A two-dimensional electron and a repulsive charge in a magnetic field, with a flux line: moment bounds

In effective atomic units H = ½(p + A)² + 1/r in the continuum plane, with A_φ = 2r + 0.5/r and no spin. Enclose E, the lowest level that goes as e^(imφ) with m = 0 and vanishes at the origin.

Bounds are rounded outwards (lower ones down, upper ones up). Gaps and percentages come from the printed numbers.

The radial potential is 0.125/r² + 1/r + 1 + 2r². Without the charge, the lowest radial function is g = r^(1/2) exp(−r²), at 4. Write E = 4 − b. Then b < 0, and g as a trial gives b ≥ −1.60 > −2.

The true radial function ψ is positive, so μⱼ = ∫rʲgψ dr are moments of a positive measure. Testing the equation against rʲg gives (b + 2j)μⱼ₊₁ = −μⱼ + ½j(j + 1)μⱼ₋₁. From μ₀ = 1,
  μ₁ = −1/b
  μ₂ = (−μ₁ + μ₀)/(b + 2) = (1 + b)/[b(2 + b)]
  μ₃ = (−μ₂ + 3μ₁)/(b + 4) = (−7 − 4b)/[b(2 + b)(4 + b)]
  μ₄ = (−μ₃ + 6μ₂)/(b + 6) = (31 + 34b + 6b²)/[b(2 + b)(4 + b)(6 + b)]
  μ₅ = (−μ₄ + 10μ₃)/(b + 8) = (−451 − 344b − 46b²)/[b(2 + b)(4 + b)(6 + b)(8 + b)]
  μ₆ = (−μ₅ + 15μ₄)/(b + 10) = (4171 + 4889b + 1276b² + 90b³)/[b(2 + b)(4 + b)(6 + b)(8 + b)(10 + b)]

So every Hankel determinant of the moments is positive. Each is cleared of positive factors here, and solved within the interval left so far.
  μ₀μ₂ − μ₁²: −2 + b² > 0, so b ≤ −1.4142.
  μ₁μ₃ − μ₂²: 10 + 6b − 2b² − b³ > 0, so b ≥ −1.4765.
  3×3, from μ₀ to μ₄: −80 + 184b + 356b² + 72b³ − 96b⁴ − 45b⁵ − 5b⁶ > 0, so b ≤ −1.4585.
  3×3, from μ₁ to μ₅: 31280 + 56728b + 29964b² − 4220b³ − 10050b⁴ − 3855b⁵ − 604b⁶ − 34b⁷ > 0, so b ≥ −1.4610.
  4×4, from μ₀ to μ₆: 24183040 + 61291776b + 42347840b² − 17968192b³ − 39140560b⁴ − 17541120b⁵ + 1271944b⁶ + 4163360b⁷ + 1796980b⁸ + 395100b⁹ + 49035b¹⁰ + 3258b¹¹ + 90b¹² > 0, so b ≤ −1.4601.

To illustrate, take b a little off the final result. At b = −1.47, μ₁ to μ₅ are 0.680272, 0.603260, 0.568204, 0.673589 and 0.766991, and the matrix from μ₁ has pivots 0.680, 0.0332 and −0.57. At b = −1.45, μ₁ to μ₄ are 0.689655, 0.564263, 0.590079 and 0.614396, and the matrix from μ₀ has pivots 1.00, 0.0886 and −0.16. So both are excluded.

Exact root isolation continues this, with abs(b) taken at the last upper bound:
last moment | degree in b | b ≥ | b ≤ | gap/abs(b) | seconds
μ₂ | 2 | −1.60 | −1.41 | 0.13 | <0.001
μ₃ | 3 | −1.477 | −1.414 | 0.043 | <0.001
μ₄ | 6 | −1.477 | −1.458 | 0.013 | 0.003
μ₅ | 7 | −1.4610 | −1.4585 | 0.0017 | 0.004
μ₆ | 12 | −1.46096 | −1.46014 | 5.6e-4 | 0.005
μ₇ | 14 | −1.46029 | −1.46014 | 1.0e-4 | 0.007
μ₈ | 20 | −1.460282 | −1.460235 | 3.2e-5 | 0.01
μ₉ | 22 | −1.4602444 | −1.4602355 | 6.1e-6 | 0.02
μ₁₀ | 30 | −1.4602444 | −1.4602414 | 2.1e-6 | 0.04
μ₁₁ | 33 | −1.46024207 | −1.46024147 | 4.1e-7 | 0.05
So 5.46024147 ≤ E ≤ 5.46024207. First-order theory gives b ≈ −√2·Γ(1)/Γ(3/2) ≈ −1.596, which overstates the repulsion by 9.3%.